Order of two Bloch levels at X in an orthorhombic lattice with space group Pmmm

A particle in the infinite continuum has H = −∇² + V, with

V = −0.3 C₁ − 0.3 C₂ + 0.2 C₃
C₁ = cos y
C₂ = cos x cos y
C₃ = cos y cos z

The coordinates are the phases bᵢ·r of the cell's reciprocal basis, so ∇² = ∂x² + 0.75∂y² + 1.25∂z², with energies in units of ħ²b₁²/2m. Reciprocal vectors G = (h, j, l) have integer entries, and |G|² = h² + 0.75j² + 1.25l².

At Bloch vector k = (1/2, 0, 0), sector A is odd under (x, y, z) → (−x, y, −z), (−x, y, z) and (−x, −y, −z). Sector B is even under (−x, y, z), (x, −y, z) and (x, y, −z). Bound their lowest levels, E_A and E_B, and Δ = E_B − E_A.

Bounds are rounded outwards (lower ones down, upper ones up). Percentages, and bounds on Δ for this V, come from the printed numbers.

Term by term, V ≥ v = −(0.3×1 + 0.3×1 + 0.2×1) = −0.8.

Sector A has symmetrized waves of kinetic energy 0.25, 1, 1.5, …, of which nine are needed.

function | kinetic energy t | mean square
f₁ = sin(x/2) | 0.25 | 1/2
f₂ = sin(x/2) cos y | 1 | 1/4
f₃ = sin(x/2) cos z | 1.5 | 1/4
f₄ = sin(3x/2) | 2.25 | 1/2
f₅ = sin(x/2) cos y cos z | 2.25 | 1/8
f₆ = sin(3x/2) cos y | 3 | 1/4
f₇ = sin(x/2) cos 2y | 3.25 | 1/4
f₈ = sin(x/2) cos 2y cos z | 4.5 | 1/8
f₉ = sin(3x/2) cos 2y | 5.25 | 1/4

C₁f₁ = f₂
C₂f₁ = −(1/2) f₂ + (1/2) f₆
C₃f₁ = f₅
Vf₁ = −0.15 f₂ + 0.2 f₅ − 0.15 f₆
C₁f₂ = (1/2) f₁ + (1/2) f₇
C₂f₂ = −(1/4) f₁ + (1/4) f₄ − (1/4) f₇ + (1/4) f₉
C₃f₂ = (1/2) f₃ + (1/2) f₈
Vf₂ = −0.075 f₁ + 0.1 f₃ − 0.075 f₄ − 0.075 f₇ + 0.1 f₈ − 0.075 f₉

So f₁ has energy θ = 0.25, and squared couplings (after normalization) w₂ = 0.15²/2 = 0.01125, w₅ = 0.2²/4 = 0.01 and w₆ = 0.15²/2 = 0.01125. Orthogonal to f₁ and f₂, H ≥ t + v ≥ 1.5 − 0.8 = 0.7. So E = 0.22 is a lower bound if the Schur complement of H − E on f₁ and f₂ is nonnegative. Each other function lowers that by at most the product of its couplings over t + v − E, which leaves 1/2 × [[a, b], [b, c]], with
a = 0.03 − 0.01/1.23 − 0.01125/1.98 ≥ 0.0161
c = 0.39 − 0.005/0.48 − 0.005625/1.23 − 0.0028125/2.23 − 0.0025/3.48 − 0.0028125/4.23 ≥ 0.3723
b = −0.075
As a > 0 and ac ≥ b², E_A ≥ 0.22. From above, f₁ + u f₂ has energy (0.25 − 0.15 u + 0.5 u²)/(1 + 0.5 u²), and u = 0.2 gives E_A ≤ 0.236.

Sector B starts at t = 0.25, 1, 1.5, …, of which nine are needed.

function | t | mean square
g₁ = cos(x/2) | 0.25 | 1/2
g₂ = cos(x/2) cos y | 1 | 1/4
g₃ = cos(x/2) cos z | 1.5 | 1/4
g₄ = cos(3x/2) | 2.25 | 1/2
g₅ = cos(x/2) cos y cos z | 2.25 | 1/8
g₆ = cos(3x/2) cos y | 3 | 1/4
g₇ = cos(x/2) cos 2y | 3.25 | 1/4
g₈ = cos(x/2) cos 2y cos z | 4.5 | 1/8
g₉ = cos(3x/2) cos 2y | 5.25 | 1/4

C₁g₁ = g₂
C₂g₁ = (1/2) g₂ + (1/2) g₆
C₃g₁ = g₅
Vg₁ = −0.45 g₂ + 0.2 g₅ − 0.15 g₆
C₁g₂ = (1/2) g₁ + (1/2) g₇
C₂g₂ = (1/4) g₁ + (1/4) g₄ + (1/4) g₇ + (1/4) g₉
C₃g₂ = (1/2) g₃ + (1/2) g₈
Vg₂ = −0.225 g₁ + 0.1 g₃ − 0.075 g₄ − 0.225 g₇ + 0.1 g₈ − 0.075 g₉

Here θ = 0.25, and w₂ = 0.45²/2 = 0.10125, w₅ = 0.2²/4 = 0.01 and w₆ = 0.15²/2 = 0.01125. Keeping g₁ and g₂, with E = 0.115 below 1.5 − 0.8:
a = 0.135 − 0.01/1.335 − 0.01125/2.085 ≥ 0.1221
c = 0.4425 − 0.005/0.585 − 0.005625/1.335 − 0.0253125/2.335 − 0.0025/3.585 − 0.0028125/4.335 ≥ 0.4175
b = −0.225
As a > 0 and ac ≥ b², E_B ≥ 0.115. From above, g₁ + u g₂ has energy (0.25 − 0.45 u + 0.5 u²)/(1 + 0.5 u²), and u = 0.52 gives E_B ≤ 0.134.

So far −0.121 ≤ Δ ≤ −0.086, which already puts B lower. Now let P project on a sector's n functions of least kinetic energy, listed above or not. Ritz's upper bound ignores the rest. Schur's lower bound keeps the couplings to them, but lowers V to −0.8 among them. Aronszajn's lowers W = V + 0.8 ≥ 0 to WP(PWP)⁻¹PW, and also bounds the second level, which Temple's inequality needs.

sector | n | Ritz (upper) | Schur | Aronszajn | Temple | (upper − best lower)/splitting | time
A | 1 | 0.25 | 0.11 | 0.12 | −0.17 | 123% | 5 ms
A | 3 | 0.236 | 0.221 | 0.221 | 0.205 | 14% | 5 ms
A | 7 | 0.22583 | 0.22565 | 0.22566 | 0.22499 | 0.16% | 5 ms
A | 17 | 0.2256899 | 0.2256875 | 0.2256876 | 0.2256666 | 0.0022% | 5 ms
A | 40 | 0.22568779 | 0.22568778 | 0.22568778 | 0.22568776 | 9.5×10⁻⁶% | 10 ms
B | 1 | 0.25 | −0.10 | −0.04 | −0.11 | 275% | 5 ms
B | 3 | 0.133 | 0.115 | 0.116 | 0.100 | 16% | 5 ms
B | 7 | 0.12063 | 0.11995 | 0.11997 | 0.11788 | 0.62% | 5 ms
B | 17 | 0.1200613 | 0.1200557 | 0.1200559 | 0.1200161 | 0.0051% | 6 ms
B | 40 | 0.12005626 | 0.12005624 | 0.12005624 | 0.12005619 | 1.9×10⁻⁵% | 9 ms

Hence −0.10563155 ≤ Δ ≤ −0.10563152, and B is lower. Among all the levels at this k (uncertified), E_A is band 2 and E_B is band 1.

First-order perturbation theory gives Δ = 0, missing the splitting. Second order gives 0.25 − 0.01125/0.75 − 0.01/2 − 0.01125/2.75 ≈ 0.22591 for A, which is provably too high, by about 0.21% of |Δ|. For B it gives 0.25 − 0.10125/0.75 − 0.01/2 − 0.01125/2.75 ≈ 0.10591, which is provably too low, by about 13% of |Δ|.

With λV in place of V, the two unrounded second-order sums predict Δ ≈ −0.12 λ².

λ | predicted | certified Δ
−1 | −0.120 | [−0.106, −0.105]
0.25 | −0.00750 | [−0.00743, −0.00742]
0.5 | −0.0300 | [−0.0290, −0.0289]
1 | −0.120 | [−0.106, −0.105]
2 | −0.480 | [−0.334, −0.333]
4 | −1.92 | [−0.847, −0.846]